A sum of squares for spinless fermions on a star with five arms

The c are fermion operators, and n = c†c. There are N particles. Enclose the lowest eigenvalue E₀ of
  (a) H = n₁n₂ − n₁n₃ + n₁n₄ − n₁n₅ − n₁n₆ − (c†₁c₂ + 3c†₁c₃ + c†₁c₄ + c†₁c₅ + c†₁c₆ + h.c.); N = 4
  (b) H = −2n₁n₂ − 2n₁n₃ − 2n₁n₄ − 2n₁n₅ − 2n₁n₆ − (3c†₁c₂ + 3c†₁c₃ + 3c†₁c₄ + 3c†₁c₅ + 3c†₁c₆ + h.c.); N = 2

Bounds are rounded outwards (lower ones down, upper ones up). Unless stated otherwise, percentages come from the rounded numbers as printed.

(a) The aim is to write the energy as a constant plus squares A†A, whose means cannot be negative. H is unchanged by complex conjugation and the site permutations (2 4) and (5 6). Average the ground state over the group that these generate, and write ≃ between operators that then have equal means. Then H ≃ −4c†₁c₂ − 6c†₁c₃ − 4c†₁c₅ + 2n₁n₂ − n₁n₃ − 2n₁n₅. Take
  A₁ = 4c₁ − 4c₂ − 5c₃ − 2c₄ − 3c₅ − 3c₆ + 3n₄c₁
    A₁†A₁ = 16n₁ + 16n₂ + 25n₃ + 4n₄ + 9n₅ + 9n₆ + 33n₁n₄ − (16c†₁c₂ + 20c†₁c₃ + 8c†₁c₄ + 12c†₁c₅ + 12c†₁c₆ − 20c†₂c₃ − 8c†₂c₄ − 12c†₂c₅ − 12c†₂c₆ − 10c†₃c₄ − 15c†₃c₅ − 15c†₃c₆ − 6c†₄c₅ − 6c†₄c₆ − 9c†₅c₆ + 12n₄c†₁c₂ + 15n₄c†₁c₃ + 9n₄c†₁c₅ + 9n₄c†₁c₆ + h.c.) ≃ 16n₁ + 20n₂ + 25n₃ + 18n₅ − 48c†₁c₂ − 40c†₁c₃ − 48c†₁c₅ + 60c†₂c₃ + 16c†₂c₄ + 72c†₂c₅ + 60c†₃c₅ + 18c†₅c₆ + 33n₁n₂ − 30n₂c†₁c₃ − 24n₂c†₁c₄ − 36n₂c†₁c₅
  A₂ = 12c†₁ + 4c†₂ + 5c†₃ + 2c†₄ + 3c†₅ + 3c†₆ − 3n₄c†₁
    A₂†A₂ = 207 − 144n₁ − 16n₂ − 25n₃ − 67n₄ − 9n₅ − 9n₆ + 63n₁n₄ − (48c†₁c₂ + 60c†₁c₃ + 18c†₁c₄ + 36c†₁c₅ + 36c†₁c₆ + 20c†₂c₃ + 8c†₂c₄ + 12c†₂c₅ + 12c†₂c₆ + 10c†₃c₄ + 15c†₃c₅ + 15c†₃c₆ + 6c†₄c₅ + 6c†₄c₆ + 9c†₅c₆ − 12n₄c†₁c₂ − 15n₄c†₁c₃ − 9n₄c†₁c₅ − 9n₄c†₁c₆ + h.c.) ≃ 207 − 144n₁ − 83n₂ − 25n₃ − 18n₅ − 132c†₁c₂ − 120c†₁c₃ − 144c†₁c₅ − 60c†₂c₃ − 16c†₂c₄ − 72c†₂c₅ − 60c†₃c₅ − 18c†₅c₆ + 63n₁n₂ + 30n₂c†₁c₃ + 24n₂c†₁c₄ + 36n₂c†₁c₅
  A₃ = c†₆c₁ (a G condition, as squares of one-body operators are called)
    A₃†A₃ = n₁ − n₁n₆ ≃ n₁ − n₁n₅
  A₄ = 9 − 9n₃ − 7c†₁c₃ (a G condition)
    A₄†A₄ = 81 − 32n₃ − 49n₁n₃ − (63c†₁c₃ + h.c.) ≃ 81 − 32n₃ − 126c†₁c₃ − 49n₁n₃
  (Σn − 4) ≃ −4 + n₁ + 2n₂ + n₃ + 2n₅, whose mean is 0
Let W = A₁†A₁ + A₂†A₂ + 96A₃†A₃ + A₄†A₄ + 32(Σn − 4), and compare it with the energy term by term:
operator | coefficient in W | in 48H
c†₁c₂ | −48 − 132 = −180 | −192
c†₁c₃ | −40 − 120 − 126 = −286 | −288
c†₁c₅ | −48 − 144 = −192 | −192
n₁n₂ | 33 + 63 = 96 | 96
n₁n₃ | −49 | −48
n₁n₅ | 96·(−1) = −96 | −96
n₁ | 16 − 144 + 96 + 32 = 0 | 0
n₂ | 20 − 83 + 32·2 = 1 | 0
c†₂c₃ | 60 − 60 = 0 | 0
c†₂c₄ | 16 − 16 = 0 | 0
c†₂c₅ | 72 − 72 = 0 | 0
n₂c†₁c₄ | −24 + 24 = 0 | 0
n₃ | 25 − 25 − 32 + 32 = 0 | 0
c†₃c₅ | 60 − 60 = 0 | 0
n₂c†₁c₃ | −30 + 30 = 0 | 0
n₅ | 18 − 18 + 32·2 = 64 | 0
c†₅c₆ | 18 − 18 = 0 | 0
n₂c†₁c₅ | −36 + 36 = 0 | 0
1 | 207 + 81 + 32·(−4) = 160 | 0
So 48H ≃ W − 160 − n₂ − 64n₅ − 12c†₁c₂ − 2c†₁c₃ + n₁n₃. As ⟨W⟩ ≥ 0 and products of n's have means in [0, 1] and the other terms in [−½, ½], E₀ ≥ (−160 − 1 − 64 − 6 − 1)/48 = −29/6 ≥ −4.8334.

For an upper bound, take the state (unnormalized; a ket lists its sites' occupations, and its own creation operators stand in the order of those sites):
  |111010⟩ − |111001⟩ + 3|110011⟩ − |101110⟩ + |101101⟩ − 5|101011⟩ + 3|100111⟩ − 4|011011⟩ + 4|001111⟩ on sites 1, 2, 3, 4, 5 and 6, with ⟨c†₁c₂⟩ = ⟨c†₁c₄⟩ = 20/79, ⟨c†₁c₃⟩ = 24/79, ⟨c†₁c₅⟩ = ⟨c†₁c₆⟩ = 8/79, ⟨n₁n₂⟩ = ⟨n₁n₄⟩ = 11/79, ⟨n₁n₃⟩ = 29/79, ⟨n₁n₅⟩ = ⟨n₁n₆⟩ = 45/79
This gives −4·(20/79) − 6·(24/79) − 4·(8/79) = −256/79 from the hopping and 2·(11/79) − 29/79 − 2·(45/79) = −97/79 from the interaction. So ⟨H⟩ = −353/79 ≤ −4.4683.

Hence −4.8334 ≤ E₀ ≤ −4.4683, a gap of 11% of the energy that the trial state gains by hopping (3.241). Numerically (uncertified) E₀ ≈ −4.4915, so the lower bound has 94% of the slack. Of the unrounded lower bound's slack in the ground state, in shares rounded to add up, the squares in turn hold 34%, 9%, 17%, 1%, and the leftover terms 39%.

(b) H is unchanged by complex conjugation and the site permutations (2 3 4 5 6) and (2 3). Average the ground state over the group that these generate, and write ≃ between operators that then have equal means. Then H ≃ −30c†₁c₂ − 10n₁n₂. Take
  A₁ = 9c₁ − 2c₂ − 9c₃ − 2c₄ − 4c₅ − 4c₆ + 6n₁c₃ − 5n₃c₁
    A₁†A₁ = 81n₁ + 4n₂ + 81n₃ + 4n₄ + 16n₅ + 16n₆ − 137n₁n₃ − (18c†₁c₂ + 81c†₁c₃ + 18c†₁c₄ + 36c†₁c₅ + 36c†₁c₆ − 18c†₂c₃ − 4c†₂c₄ − 8c†₂c₅ − 8c†₂c₆ − 18c†₃c₄ − 36c†₃c₅ − 36c†₃c₆ − 8c†₄c₅ − 8c†₄c₆ − 16c†₅c₆ + 12n₁c†₂c₃ + 12n₁c†₃c₄ + 24n₁c†₃c₅ + 24n₁c†₃c₆ − 10n₃c†₁c₂ − 10n₃c†₁c₄ − 20n₃c†₁c₅ − 20n₃c†₁c₆ + h.c.) ≃ 81n₁ + 121n₂ − 378c†₁c₂ + 320c†₂c₃ − 137n₁n₂ − 144n₁c†₂c₃ + 120n₂c†₁c₃
  A₂ = 5c†₁ + 5c†₂ + 3c†₃ + 4c†₄ + 4c†₅ + 4c†₆ − n₁c†₃ − n₁c†₄ − n₁c†₅ − 2n₁c†₆ + 6n₂c†₁
    A₂†A₂ = 107 − 56n₁ + 71n₂ − 9n₃ − 16n₄ − 16n₅ − 16n₆ − 96n₁n₂ + 5n₁n₃ + 7n₁n₄ + 7n₁n₅ + 12n₁n₆ − (55c†₁c₂ + 10c†₁c₃ + 15c†₁c₄ + 15c†₁c₅ + 10c†₁c₆ + 15c†₂c₃ + 20c†₂c₄ + 20c†₂c₅ + 20c†₂c₆ + 12c†₃c₄ + 12c†₃c₅ + 12c†₃c₆ + 16c†₄c₅ + 16c†₄c₆ + 16c†₅c₆ − 5n₁c†₂c₃ − 5n₁c†₂c₄ − 5n₁c†₂c₅ − 10n₁c†₂c₆ − 6n₁c†₃c₄ − 6n₁c†₃c₅ − 8n₁c†₃c₆ − 7n₁c†₄c₅ − 10n₁c†₄c₆ − 10n₁c†₅c₆ + 12n₂c†₁c₃ + 18n₂c†₁c₄ + 18n₂c†₁c₅ + 12n₂c†₁c₆ + h.c.) ≃ 107 − 56n₁ + 14n₂ − 210c†₁c₂ − 318c†₂c₃ − 65n₁n₂ + 144n₁c†₂c₃ − 120n₂c†₁c₃
  (Σn − 2) ≃ −2 + n₁ + 5n₂, whose mean is 0
Let W = A₁†A₁ + A₂†A₂ − 27(Σn − 2):
operator | in W | in 20H
c†₁c₂ | −378 − 210 = −588 | −600
n₁n₂ | −137 − 65 = −202 | −200
n₁ | 81 − 56 − 27 = −2 | 0
n₂ | 121 + 14 − 27·5 = 0 | 0
c†₂c₃ | 320 − 318 = 2 | 0
n₂c†₁c₃ | 120 − 120 = 0 | 0
n₁c†₂c₃ | −144 + 144 = 0 | 0
1 | 107 − 27·(−2) = 161 | 0
So 20H ≃ W − 161 + 2n₁ − 12c†₁c₂ − 2c†₂c₃ + 2n₁n₂. Thus E₀ ≥ (−161 − 6 − 1)/20 = −42/5 = −8.4.

For an upper bound, fill the orthogonal orbitals (4, 0, 1, 3, 3, 1) and (1, 2, 1, −1, −1, 1). Then γᵢⱼ = ⟨c†ᵢcⱼ⟩ is the sum of vᵢvⱼ/|v|² over the orbitals v, so γ₁₁ = 5/9, γ₂₂ = 4/9, γ₃₃ = γ₆₆ = 5/36, γ₄₄ = γ₅₅ = 13/36, γ₁₂ = γ₁₃ = γ₁₄ = γ₁₅ = γ₁₆ = 2/9. By Wick's theorem, ⟨nᵢnⱼ⟩ = γᵢᵢγⱼⱼ − γᵢⱼ², so ⟨n₁n₂⟩ = 16/81, ⟨n₁n₃⟩ = ⟨n₁n₆⟩ = 1/36, ⟨n₁n₄⟩ = ⟨n₁n₅⟩ = 49/324. This gives −30·(2/9) = −20/3 from the hopping and −2·(16/81) − 4·(1/36) − 4·(49/324) = −10/9 from the interaction. So ⟨H⟩ = −70/9 ≤ −7.7777.

Hence −8.4 ≤ E₀ ≤ −7.7777, a gap of 9.3% of the energy that the trial state gains by hopping (6.667). Numerically E₀ ≈ −7.7823, so the lower bound has over 99% of the slack. The squares hold 30%, 24%, and the leftover terms 46%.